A particle in a convex heptagon

The vertices are A(0, 0), B(3, 0), C(4, 1), D(4, 3), E(3, 3), F(1, 2) and G(0, 1). Bound the lowest eigenvalue λ of the continuum −∇² with hard walls.

Bounds are rounded outwards (lower ones down, upper ones up), and mean energies are rounded up. Gaps and errors come from the printed bounds.

Each side has a linear function d that vanishes on it, and a point's distance from it is d/|∇d|.

side | function | length | value at (5/2, 3/2) | length/distance
AB | d₁ = y | 3 | 3/2 | 2
BC | d₂ = y + 3 − x | √2 | 2 | 1
CD | d₃ = 4 − x | 2 | 3/2 | 4/3
DE | d₄ = 3 − y | 1 | 3/2 | 2/3
EF | d₅ = x + 3 − 2y | √5 | 5/2 | 2
FG | d₆ = x + 1 − y | √2 | 2 | 1
GA | d₇ = x | 1 | 5/2 | 2/5

The area is S = 9, the perimeter P = 12.064, and the last column adds up to Q = 8.4000. As d₁ + d₂ + d₅ = 6, the inradius is R ≤ 6/(1 + √2 + √5) ≤ 1.291. With j = 2.4048255… the first zero of J₀, the classical inequalities for convex regions give:

name | inequality | bound
Hersch | λ ≥ (π/2R)² | 1.480
Makai | λ ≥ (πP/4S)² | 1.108
Faber–Krahn | λ ≥ πj²/S | 2.018
Pólya–Szegő | λ ≤ j²Q/2S | 2.699
Pólya | λ ≤ (πP/2S)² | 4.434

Next, |∇ψ|² = (1/5)(∂xψ + 2∂yψ)² + (1/5)(2∂xψ − ∂yψ)². The longest chords in these directions are (3/2)×(1, 2) (between E and (3/2, 0)) and (4/3)×(2, −1) (between F and (11/3, 2/3)). On a chord t×v, the squared derivative along v costs at least π²/t², so λ ≥ π²(4/45 + 9/80) ≥ 1.987.

Barta's bound is the infimum of −∇²φ/φ for a positive φ. With φ = d₁^0.9 d₂^0.1 d₃^0.9 d₄^0.2 d₅^0.8 d₆^0.2 d₇^0.8 that ratio is

0.09/d₁² + 0.18/d₂² + 0.09/d₃² + 0.16/d₄² + 0.8/d₅² + 0.32/d₆² + 0.16/d₇² − 0.18/(d₁d₂) + 0.36/(d₁d₄) + 2.88/(d₁d₅) + 0.36/(d₁d₆) − 0.18/(d₂d₃) + 0.04/(d₂d₄) + 0.48/(d₂d₅) + 0.08/(d₂d₆) + 0.16/(d₂d₇) + 1.44/(d₃d₅) + 0.36/(d₃d₆) + 1.44/(d₃d₇) − 0.64/(d₄d₅) − 0.08/(d₄d₆) − 0.96/(d₅d₆) − 1.28/(d₅d₇) − 0.32/(d₆d₇).

Exact Bernstein coefficients on 18 triangles show it to be at least 1.72. At (2.2, 1.4), where d = (1.4, 2.2, 1.8, 1.6, 2.4, 1.8, 2.2), it is 1.725. This bound is below Faber–Krahn's.

Crouzeix–Raviart elements prove λ₂ ≥ 4.60, so Temple's bound is mean − variance/(4.60 − mean). The trial states are d₁d₂d₃d₄d₅d₆d₇ times a polynomial. The mean energy and variance below belong to the polynomial that is best for Temple, and Rayleigh's upper bound has its own.

degree | terms | mean | variance | Temple | Rayleigh | gap/Rayleigh | time
0 | 1 | 2.892 | 5.41 | no bound | 2.892 | – | 6 ms
1 | 3 | 2.740 | 4.627 | 0.252 | 2.707 | 91% | 7 ms
2 | 6 | 2.604 | 3.636 | 0.782 | 2.519 | 69% | 8 ms
4 | 15 | 2.570 | 2.73 | 1.225 | 2.455 | 50% | 10 ms
6 | 28 | 2.545 | 2.017 | 1.563 | 2.440 | 36% | 20 ms
8 | 45 | 2.542 | 1.61 | 1.759 | 2.4341 | 28% | 50 ms

Lehmann–Goerisch with 741 quintic finite-element functions gives 2.429474 ≤ λ ≤ 2.429481. Measured from the latter, Temple's error at degree 8 is about 150 times Rayleigh's. At F, with 161.6°, ψ grows as r^1.11, but these polynomials as r².